The two lowest ³P° levels of Fe²²⁺, by Lehmann's method

Fe²²⁺ has four electrons around a clamped point nucleus of charge Z = 26. In the continuum, H = Σᵢ(pᵢ²/2 − 26/rᵢ) + Σᵢ<ⱼ 1/rᵢⱼ hartree. The sector ³P° has spin 1, L = 1 and odd parity, with multiplets at E₁ ≤ E₂ ≤ …. Enclose E₁ and E₂.

Bounds and ranges are rounded outwards (lower ends down, upper ends up), with c and η rounded up. Gaps and the last table's ranges come from the printed numbers.

For a large nuclear charge Z, first-order perturbation theory gives:
order as Z → ∞ | configuration | energy | at Z = 26
1 | 1s²2s2p | −(5/4)Z² + 1.6241Z | −802.77
2 | 98.4% 1s²2s3p, 1.2% 1s²2p3d and 0.4% 1s²2p3s | −(85/72)Z² + 1.3217Z | −763.69
3 | 98.4% 1s²2p3s, 1.3% 1s²2p3d and 0.3% 1s²2s3p | −(85/72)Z² + 1.3699Z | −762.44

Lehmann's method needs a proved count of the ³P° levels below some ρ. Bazley's inequality 1/r₁₂ ≥ P(P r₁₂ P)⁻¹P gives solvable Hamiltonians below H, where P projects on pairs from a set of hydrogenic and compact Slater-type orbitals. All omitted orbitals of each l are lowered to the first of them (marked ≥) and feel no repulsion, so the lowest state that uses one is infinitely degenerate, and caps every bound.
orbitals | states | cap (core + omitted orbitals) | E₁ ≥ | E₂ ≥ | E₃ ≥
no repulsion | – | – | −845 | −798.056 | −798.056
1s–3s, 2p–3p, 3d | 124 | ²S + ≥4p at −760.483 | −810.561 | −770.631 | −769.500
1s–3s, 2p–3p, 3d + 5 compact | 1748 | ²S + ≥4p at −756.303 | −805.354 | −766.103 | −764.985
1s–3s, 2p–3p, 3d + 9 compact | 6822 | ²S + ≥4p at −755.987 | −804.698 | −765.592 | −764.388
1s–3s, 2p–3p, 3d + 14 compact | 21840 | ²S + ≥4p at −755.807 | −804.348 | −765.258 | −763.979
1s–4s, 2p–4p, 3d + 14 compact | 30785 | ²P° + ≥4d at −754.149 | −804.315 | −765.052 | −763.831
1s–5s, 2p–5p, 3d + 14 compact | 42396 | ²P° + ≥4d at −754.142 | −804.301 | −764.999 | −763.793

From above, 500 Gaussians exp(−Σ aᵢⱼ rᵢ·rⱼ) times one component of a vector u, with u linear in the rᵢ, projected on ³P°, give E₁ ≤ −803.7888 and E₂ ≤ −764.458. E₁ and E₂ are at least 38 apart; E₂ and E₃ are at least 0.66 apart. So exactly two levels lie below ρ = −763.793.

If (H − x)(H − ρ)/(H + c) is negative on a j-dimensional trial space, with H + c > 0, at least j levels lie between x and ρ. For normalized Ritz vectors ψᵢ with values Uᵢ, the inverse is needed only on Rᵢ = (H − Uᵢ)ψᵢ, and only from above (Goerisch). Split H into kinetic and potential energy, T + V. In this sector H ≥ −804.301, so a dilation gives 0.82T + V ≥ −804.301/0.82. Hence H + c ≥ 0.18(T + 400) for c = 1053 ≥ 0.18 × 400 + 804.301/0.82. Heat kernels then give a matrix η ≥ ⟨Rᵢ,(T + 400)⁻¹Rⱼ⟩. As (ρ + c)/0.18 ≤ 1610, level i loses about 1610ηᵢᵢ/(ρ − Uᵢ) while that is well below the spacings. Otherwise a higher vector's loss can drag down the levels beneath it. The proved bounds solve the whole 2×2 problem, in ball arithmetic.
15 Gaussians (1.8 s): U = −802.242, −763.220. The last isn't below ρ, so this count gives no lower bound.
50 Gaussians (7.8 s):
  U₁ = −803.683, ‖R₁‖² = 37000, η₁₁ = 0.0875, proved E₁ ≥ −911
  U₂ = −764.300, ‖R₂‖² = 37000, η₂₂ = 0.0938, proved E₂ ≥ −807.1
180 Gaussians (65 s):
  U₁ = −803.784, ‖R₁‖² = 10100, loss ≈ 1610 × 0.00470/40.0 = 0.19, proved E₁ ≥ −803.977
  U₂ = −764.450, ‖R₂‖² = 8120, loss ≈ 1610 × 0.00643/0.657 = 16, proved E₂ ≥ −779.4
500 Gaussians (600 s):
  U₁ = −803.7888, ‖R₁‖² = 2400, loss ≈ 1610 × 3.36×10⁻⁴/40.0 = 0.014, proved E₁ ≥ −803.8024
  U₂ = −764.458, ‖R₂‖² = 2360, loss ≈ 1610 × 5.06×10⁻⁴/0.665 = 1.2, proved E₂ ≥ −765.68

Lower bounds with 500 Gaussians, and gaps relative to binding energies of about 69.5 and 30.1:
method | E₁ | E₂
comparison Hamiltonian | −804.301 (0.74%) | −764.999 (1.8%)
Lehmann without the weight 1/(H + c) | −4313 (5000%) | −863.5 (329%)
one vector, ρ = the next comparison level | −803.8028 (0.020%) | −765.68 (4.1%)
one vector, ρ = the bound just proved for the level above | −803.8030 (0.020%) | −765.68 (4.1%)
both vectors together | −803.8024 (0.020%) | −765.68 (4.1%)
For E₁, moving ρ from −764.999 to −763.793 by including the higher vector hardly changes the gap.

The ³P° continuum starts at the lowest ²S level of Fe²³⁺, which a separate calculation puts in [−734.317, −734.315]. The best enclosures follow, with each binding energy also written as 264.5/ν². The last two columns are the trial states', and uncertified.
i | Eᵢ | Eᵢ − E₁ | binding | ν | ⟨Σrᵢ⟩ | repulsion
1 | [−803.8024, −803.7888] | 0 | [69.471, 69.488] | [1.95100, 1.95125] | 0.571 | 40.19
2 | [−764.999, −764.458] | [38.78, 39.35] | [30.14, 30.69] | [2.935, 2.963] | 0.889 | 32.83